Casimir bounds for a Heisenberg magnet on a tetrahedron

Site i has spin sᵢ and spin vector Sᵢ (ħ = 1). Enclose the lowest eigenvalue E₀ of
  (a) H = 5S₁·S₂ + 5S₁·S₃ + 3S₁·S₄ + 5S₂·S₃ + 5S₂·S₄ + 5S₃·S₄, with all spins 1
  (b) H = 2S₁·S₂ − S₁·S₃ − S₁·S₄ + 2S₂·S₃ + 2S₂·S₄ + S₃·S₄, with all spins 1/2

(a) Giving each term its own lowest eigenvalue, E₀ ≥ −56. Larger blocks can do better, and the addition of angular momenta solves some of them.

If the spins of two groups of sites add up to p ≥ q, the scalar product of their spin vectors is at least −q(p + 1). Allowing stars (a site with some of its neighbours), write H as the sum of the left sides in
  (3/2)S₁·(S₂ + S₃ + S₄) ≥ −(3/2)·1·4 = −6
  2S₂·(S₁ + S₄) ≥ −2·1·3 = −6
  (3/2)S₂·(S₁ + S₃ + S₄) ≥ −6
  (7/2)S₃·(S₁ + S₂ + S₄) ≥ −(7/2)·1·4 = −14
  (3/2)S₄·(S₁ + S₂ + S₃) ≥ −6
The shared terms add up: 3/2 + 2 + 3/2 = 5 for S₁·S₂; 3/2 + 7/2 = 5 for S₁·S₃, S₂·S₃; 3/2 + 3/2 = 3 for S₁·S₄; 2 + 3/2 + 3/2 = 5 for S₂·S₄; 7/2 + 3/2 = 5 for S₃·S₄. So E₀ ≥ −38.

Over all pairs of a group with total spin S, Σ Sᵢ·Sⱼ = [S(S+1) − Σ sᵢ(sᵢ+1)]/2. Allowing fully connected groups, write H as the sum of the left sides in
  2(−S₁·S₄) ≥ −2
  5[S₁·S₂ + S₁·S₃ + S₁·S₄ + S₂·S₃ + S₂·S₄ + S₃·S₄] ≥ 5(0 − 4·2)/2 = −20
Here −2 + 5 = 3 for S₁·S₄. So E₀ ≥ −22.

For an upper bound, take the state with
  S₁ + S₄ (spin 2) and S₂ + S₃ (spin 2) coupled to spin 0, with scalar product −6
In a group of sites at its largest spin p, Sᵢ acts as sᵢ/p times the group's spin, and an inner bond gives sᵢsⱼ. This gives ⟨H⟩ = 5·(−3/2) + 5·(−3/2) + 3 + 5 + 5·(−3/2) + 5·(−3/2) = −22. The bounds meet, so E₀ = −22.

(b) Term by term, E₀ ≥ −23/4.

Allowing stars, write H as the sum of the left sides in
  −S₁·S₃ ≥ −1/4
  −S₁·S₄ ≥ −1/4
  S₃·S₄ ≥ −(1/2)·(3/2) = −3/4
  2S₂·(S₁ + S₃ + S₄) ≥ −2·(1/2)·(5/2) = −5/2
So E₀ ≥ −15/4 = −3.75.

Allowing fully connected groups, write H as the sum of the left sides in
  −S₁·S₃ ≥ −1/4
  −S₁·S₄ ≥ −1/4
  S₁·S₂ ≥ −3/4
  S₂·(S₁ + S₃ + S₄) ≥ −(1/2)·(5/2) = −5/4
  S₂·S₃ + S₂·S₄ + S₃·S₄ ≥ (3/4 − 3·(3/4))/2 = −3/4
Here 1 + 1 = 2 for S₁·S₂, S₂·S₃, S₂·S₄. So E₀ ≥ −13/4 = −3.25. Allowing bipartite blocks (two groups with every bond between them) gains nothing.

For an upper bound, take the state with
  S₁ + S₃ + S₄ (spin 3/2) and S₂ coupled to spin 1 up, with scalar product −5/4 and ⟨S₁ᶻ⟩ = ⟨S₃ᶻ⟩ = ⟨S₄ᶻ⟩ = 5/12, ⟨S₂ᶻ⟩ = −1/4
The moments follow from a rule: if spins p and q are coupled to total spin S with Sᶻ = S, the first has the mean z component [S(S+1) + p(p+1) − q(q+1)]/(2S + 2). This gives ⟨H⟩ = 2·(−5/12) − 1/4 − 1/4 + 2·(−5/12) + 2·(−5/12) + 1/4 = −11/4 = −2.75.

Hence −3.25 ≤ E₀ ≤ −2.75, a gap of 18% of the trial energy's depth below the spectrum's mean (at 0). Numerically (uncertified) E₀ ≈ −2.7500, so the lower bound has all of the slack.